Contact forces on a line: energy bounds for AAB, AAAB, AAAAB and AAAAAB with masses 1 : 4

Particles on a continuous line, at zero total momentum, have H = Σpᵢ²/2mᵢ − Σgᵢⱼ δ(xᵢ − xⱼ), with ħ = 1, masses m_A = 1 and m_B = 4, and couplings g_AA = 1 and g_AB = 3. Like particles are bosons. Bound the bottom E of the spectrum of AAB, AAAB, AAAAB and AAAAAB, and test its stability.

Bounds given as decimals are rounded outwards (lower ones down, upper ones up), and decimal values of ε down. Percentages come from the printed numbers.

Pairs. If the kinetic energy is shared out as Σaᵢⱼpᵢⱼ², with pᵢⱼ conjugate to xᵢ − xⱼ, each attractive pair contributes at least −g²/4a. With μ the reduced mass, the naive a = 1/[2μ(N − 1)], for N particles, drops the pairs' overall motion, and Hall and Post's a = (mᵢ + mⱼ)/(2μΣm) does not. Their optimized version also mixes spectators' momenta into each pᵢⱼ (particles are numbered alphabetically). Percentages are gaps to the best upper bound, relative to its size.
For AAB, the attractive pairs AA and AB get a = (1/2, 5/16) and E ≥ −1/2 + 2 × (−36/5) = −149/10 (72%), or a = (1/3, 25/48) and E ≥ −3/4 + 2 × (−108/25) ≥ −9.390 (8.3%). With p₁₂ = (p₁ − p₂)/2 and p₁₃ = (p₁ − p₃)/2 − (1/3)p₂, the shares can be a = (0.23469, 0.55102), rounded down, and E ≥ −9.232 (6.4%).
For AAAB, the attractive pairs AA and AB get a = (1/3, 5/24) and E ≥ 3 × (−3/4) + 3 × (−54/5) = −693/20 (124%), or a = (2/7, 25/56) and E ≥ 3 × (−7/8) + 3 × (−126/25) ≥ −17.75 (15%). With p₁₂ = (p₁ − p₂)/2 and p₁₄ = (p₁ − p₄)/2 − (1/3)(p₂ + p₃), the shares can be a = (0.2109, 0.4921), rounded down, and E ≥ −17.28 (12%).
For AAAAB, the attractive pairs AA and AB get a = (1/4, 5/32) and E ≥ 6 × (−1) + 4 × (−72/5) = −318/5 (162%), or a = (1/4, 25/64) and E ≥ 6 × (−1) + 4 × (−144/25) = −726/25 (20%). With p₁₂ = (p₁ − p₂)/2 and p₁₅ = (p₁ − p₅)/2 − (1/3)(p₂ + p₃ + p₄), the shares can be a = (0.19135, 0.44444), rounded down, and E ≥ −28.09 (16%).
For AAAAAB, the attractive pairs AA and AB get a = (1/5, 1/8) and E ≥ 10 × (−5/4) + 5 × (−18) = −205/2 (191%), or a = (2/9, 25/72) and E ≥ 10 × (−9/8) + 5 × (−162/25) = −873/20 (24%). With p₁₂ = (p₁ − p₂)/2 and p₁₆ = (p₁ − p₆)/2 − (1/3)(p₂ + p₃ + p₄ + p₅), the shares can be a = (0.1750, 0.4050), rounded down, and E ≥ −42.07 (19%).

Orderings. Cut space into the orderings of the particles, and split each contact's g into shares y and y′ for the two orderings that meet there. In one ordering, give the particles numbers u that step up by y from left to right. Completing the squares |∂ᵢΨ + 2mᵢuᵢΨ|², with Σmu shifted to 0, absorbs those shares and leaves the energy ε = −2[Σmu² − (Σmu)²/Σm], so E ≥ min ε. One choice is y = g/2. Another is Barta's, 2mᵢuᵢ = −∂ᵢ ln ψ for ψ = exp(−Σκᵢⱼ|xᵢ − xⱼ|) with κ = μg, and then ε is ψ's local energy. Mirror images are counted together.
For AAB, κ = 1/2 (AA) and 12/5 (AB).
ordering | ε for y = g/2 | 2mu from ψ | its ε
AAB | −101/12 | −29/10, −19/10, 24/5 | −8.890
ABA | −9 | −29/10, 0, 29/10 | −8.410
Halving is limited by ABA, where u = (0, 3/2, 3) and E ≥ −2[18 − 9²/6] = −9 (3.8%). Barta's choice is limited by AAB, and gives E ≥ −8.890 (2.5%).
For AAAB, κ = 1/2 (AA) and 12/5 (AB).
ordering | ε for y = g/2 | 2mu from ψ | its ε
AAAB | −103/7 | −17/5, −12/5, −7/5, 36/5 | −403/25
AABA | −111/7 | −17/5, −12/5, 12/5, 17/5 | −379/25
Halving is limited by AABA, where u = (0, 1/2, 2, 7/2) and E ≥ −2[57/2 − 12²/7] = −111/7 (2.5%). Barta's choice is limited by AAAB, and gives E ≥ −403/25 (4.2%).
For AAAAB, κ = 1/2 (AA) and 12/5 (AB).
ordering | ε for y = g/2 | 2mu from ψ | its ε
AAAAB | −91/4 | −39/10, −29/10, −19/10, −9/10, 48/5 | −1277/50
AAABA | −391/16 | −39/10, −29/10, −19/10, 24/5, 39/10 | −241/10
AABAA | −25 | −39/10, −29/10, 0, 29/10, 39/10 | −1181/50
Halving is limited by AABAA, where u = (0, 1/2, 2, 7/2, 4) and E ≥ −2[89/2 − 16²/8] = −25 (3.1%). Barta's choice is limited by AAAAB, and gives E ≥ −1277/50 (5.4%).
For AAAAAB, κ = 1/2 (AA) and 12/5 (AB).
ordering | ε for y = g/2 | 2mu from ψ | its ε
AAAAAB | −295/9 | −22/5, −17/5, −12/5, −7/5, −2/5, 12 | −187/5
AAAABA | −35 | −22/5, −17/5, −12/5, −7/5, 36/5, 22/5 | −887/25
AAABAA | −325/9 | −22/5, −17/5, −12/5, 12/5, 17/5, 22/5 | −863/25
Halving is limited by AAABAA, where u = (0, 1/2, 1, 5/2, 4, 9/2) and E ≥ −2[125/2 − 20²/9] = −325/9 (2.5%). Barta's choice is limited by AAAAAB, and gives E ≥ −187/5 (6.2%).

Best shares. Maximizing min ε, with y + y′ ≥ g at each contact, is a convex problem, whose solution is rounded here. The last column compares its multipliers with the orderings' probabilities in the best one-term trial state shown below, each rounded so that they add up to 1. For AAB:
ordering | y | ε | probability
AAB | 0.5, 1.527 | −8.671 | 0.554 / 0.547
ABA | 1.473, 1.473 | −8.679 | 0.446 / 0.453
So E ≥ −8.679, and with six decimals in y, E ≥ −8.67432 (0.010%, 0.05 s).
For AAAB:
ordering | y | ε | probability
AAAB | 0.5, 0.5, 1.555 | −15.48 | 0.331 / 0.324
AABA | 0.5, 1.5, 1.445 | −15.47 | 0.669 / 0.676
So E ≥ −15.48, and with six decimals in y, E ≥ −15.4727 (0.018%, 0.01 s).
For AAAAB:
ordering | y | ε | probability
AAAAB | 0.5, 0.5, 0.5, 1.582 | −24.26 | 0.209 / 0.200
AAABA | 0.5, 0.5, 1.527, 1.418 | −24.24 | 0.486 / 0.488
AABAA | 0.5, 1.473, 1.473, 0.5 | −24.25 | 0.305 / 0.312
So E ≥ −24.26, and with six decimals in y, E ≥ −24.2447 (0.021%, 0.03 s).
For AAAAAB:
ordering | y | ε | probability
AAAAAB | 0.5, 0.5, 0.5, 0.5, 1.608 | −35.23 | 0.137 / 0.129
AAAABA | 0.5, 0.5, 0.5, 1.554, 1.392 | −35.24 | 0.353 / 0.350
AAABAA | 0.5, 0.5, 1.5, 1.446, 0.5 | −35.25 | 0.510 / 0.521
So E ≥ −35.25, and with six decimals in y, E ≥ −35.2405 (0.022%, 0.02 s).

Upper bounds. The state exp(−Σ c × gap between neighbours) is continuous if each rate c depends only on the two groups that the gap separates, and an ordering then has weight Π1/c, as does its mirror image.
For AAB, ψ has c = 29/10 (A|AB) and 24/5 (B|AA), and the weighted mean of its unrounded ε gives E ≤ −8.672. A sum of six such terms gives −8.67344 (0.1 s).
For AAAB, ψ has c = 17/5 (A|AAB), 36/5 (B|AAA) and 29/5 (AA|AB), and the weighted mean of its ε gives E ≤ −15.46. Rates (3.4, 7.1, 5.8) give −15.4688, and a sum of six such terms gives −15.4699 (0.1 s).
For AAAAB, ψ has c = 39/10 (A|AAAB), 48/5 (B|AAAA), 34/5 (AA|AAB) and 87/10 (AB|AAA), and the weighted mean of its ε gives E ≤ −24.23. Rates (3.9, 9.5, 6.8, 8.7) give −24.2373, and a sum of six such terms gives −24.2397 (0.4 s).
For AAAAAB, ψ has c = 22/5 (A|AAAAB), 12 (B|AAAAA), 39/5 (AA|AAAB), 58/5 (AB|AAAA) and 51/5 (AAA|AAB), and the weighted mean of its ε gives E ≤ −1867/53. A sum of six such terms gives −35.2327 (0.3 s).

Result. The same method bounds the fragments, whose energies are the break-up thresholds. For AAB, −8.67432 ≤ E ≤ −8.67344. The thresholds obey E(AB) ≥ −18/5 and E(AA) ≥ −1/4, so AAB is stable by at least 5.0. For AAAB, −15.4727 ≤ E ≤ −15.4699. The thresholds obey E(AAB) ≥ −8.6744, E(AB) + E(AA) ≥ −3.8500 and E(AAA) ≥ −1.0000, so AAAB is stable by at least 6.7. For AAAAB, −24.2447 ≤ E ≤ −24.2397. The thresholds obey E(AAAB) ≥ −15.4727, E(AAB) + E(AA) ≥ −8.9244, E(AAA) + E(AB) ≥ −4.6000 and E(AAAA) ≥ −2.5000, so AAAAB is stable by at least 8.7. For AAAAAB, −35.2405 ≤ E ≤ −35.2327. The thresholds obey E(AAAAB) ≥ −24.2447, E(AAAB) + E(AA) ≥ −15.7227, E(AAB) + E(AAA) ≥ −9.6744 and E(AAAA) + E(AB) ≥ −6.1000, and the rest are no lower than the last, so AAAAAB is stable by at least 10.